Casimir bounds for Fe₄ as a sulfide-bridged cubane

Site 1 is Fe³⁺ (s = 5/2); sites 2, 3, 4 are Fe²⁺ (s = 2). H = Σ J Sᵢ·Sⱼ over 6 bonds (model values, cm⁻¹):
J = 200 on 1–4
J = 150 on 2–3, 2–4
J = 100 on 1–2, 1–3
J = 50 on 3–4
Bound E₀, the lowest of its 750 energies, by splitting H into solvable pieces.

Bounds are rounded outwards (lower ones down, upper ones up). Gaps, the slack and its shares come from the printed numbers.

If H is a sum of pieces, E₀ is at least the sum of their lowest eigenvalues. S(A) sums the spins on the sites A, so S(A)² = Σ s(s+1) + 2Σ Sᵢ·Sⱼ. Two such spins of sizes a and b, coupled to c (written a ⊗ b → c), have S(A)·S(B) = [c(c+1) − a(a+1) − b(b+1)]/2.

Minimizing each bond, E₀ ≥ −2×100×2×(5/2 + 1) − 200×2×(5/2 + 1) − 2×150×2×(2 + 1) − 50×2×(2 + 1) = −4900. That would need S₂·S(1,3,4) = −7 − 2×6 = −19, below its minimum −15.

A star is a site with some of its neighbours. A linear program shares the couplings among stars:
  25 S₁·S(2,3,4) ≥ −25×(5/2)×(6 + 1) = −437.5
  75 S₂·S(1,3,4) ≥ −75×2×(13/2 + 1) = −1125
  50 S₄·S(1,2,3) ≥ −50×2×(13/2 + 1) = −750
  75 S₃·S(1,2) ≥ −75×2×(9/2 + 1) = −825
  25 S₄·S(1,2) ≥ −25×2×(9/2 + 1) = −275
  100 S₁·S₄ ≥ −100×2×(5/2 + 1) = −700
Pairs in several pieces get their full J: 75 + 25 = 100 on 1–2, 1–3; 100 + 50 + 2×25 = 200 on 1–4; 2×75 = 150 on 2–3; 75 + 50 + 25 = 150 on 2–4. So E₀ ≥ −437.5 − 1125 − 750 − 825 − 275 − 700 = −4112.5. No weights do better: ⟨Sᵢ·Sⱼ⟩ = −5.25 on 1–2, 1–3; −7 on 1–4; −5.75 on 2–3; −4 on 2–4, 3–4 obeys all such inequalities at this energy. But it makes S(1,2,3,4)² = 26.75 + 2×(−2×5.25 − 7 − 5.75 − 2×4) = −35.75, below its minimum 0.75.

Adding triangles and tetrahedra:
  50 S(1,2,3,4)² ≥ 50×(1/2)×(3/2) = 37.5
  50 S₂·S(3,4) ≥ −50×2×(4 + 1) = −500
  100 S₁·S₄ ≥ −100×2×(5/2 + 1) = −700
  −50 S₃·S₄ ≥ −50×2×2 = −200
Pairs in several pieces get their full J: 2×100 = 200 on 1–4; 100 + 50 = 150 on 2–3, 2–4; 100 − 50 = 50 on 3–4. Subtract the squares' s(s+1) terms, 50×8.75 + 150×6 = 1337.5. So E₀ ≥ 37.5 − 500 − 700 − 200 − 1337.5 = −2700. Bicliques such as S(1,2)·S(3,4) gain nothing.

Any state's mean energy bounds E₀ from above. A collinear state with 3, 4 down frustrates 1–2, 3–4 and gives −1000 − 2×600 − 500 + 200 + 500 = −2000. In a coupled state Sᵢ acts as gᵢS(A) (projection theorem), with g = 1 at first. Joining A to B adds the energy K times the product S(A)·S(B), where K = Σ J gᵢgⱼ over the bonds between them:
  Align S(1,2) to 9/2: g = 4/9 for s = 2 and 5/9 for s = 5/2, inner bonds 100×5 = 500.
  Align S(3,4) to 4: g = 1/2, inner bonds 50×4 = 200.
  S(1,2) with S(3,4), 9/2 ⊗ 4 → 1/2: product (0.75 − 24.75 − 20)/2 = −22, K = 100×(1/2)×(5/9) + 200×(1/2)×(5/9) + 2×150×(4/9)×(1/2) = 150, energy −3300.
So E₀ ≤ 500 + 200 − 3300 = −2600, with S = 1/2.

method | certified E₀ | relative gap to −2623.2
6 bonds | ≥ −4900.0 | 87%
+ 16 stars | ≥ −4112.5 | 57%
+ 5 triangles and tetrahedra | ≥ −2700.0 | 2.9%
+ 3 bicliques | ≥ −2700.0 | 2.9%
+ mixtures of S(A)², S(B)², S(A)·S(B) (<0.1 s) | ≥ −2700.0 | 2.9%
SDP, ⟨O†O⟩ ≥ 0 for O linear in the spins (6 moments, <0.1 s) | ≥ −2949.2 | 12%
SDP, O quadratic (27 moments, <0.1 s) | ≥ −2625.0 | 0.069%
collinear | ≤ −2000.0 | 24%
coupled | ≤ −2600.0 | 0.88%
diagonalization (blocks ≤ 18, <0.1 s) | −2623.3 to −2623.2 | 0

Uncertified ⟨Sᵢ·Sⱼ⟩ in the ground state (coupled state in brackets): 4.81 (5.00) on 1–2, −5.50 (−6.11) on 1–3, −6.48 (−6.11) on 1–4, −5.31 (−4.89) on 2–3, −4.36 (−4.89) on 2–4, 3.84 (4.00) on 3–4. The last split's slack, −2623.2 + 2700 = 76.8, divides among its pieces by how far their means in that state (from unrounded correlations) exceed their minima:
piece | mean | minimum | share
100 S₁·S₄ | −647.7 | −700 | 68%
50 S₂·S(3,4) | −483.6 | −500 | 21%
−50 S₃·S₄ | −191.9 | −200 | 11%
50 S(1,2,3,4)² | 37.5 | 37.5 | 0%

Diagonalization finds S = 1/2 for the ground state. It puts other total spins, led by 3/2, above −2413.9, so at least 209.3 cm⁻¹ higher.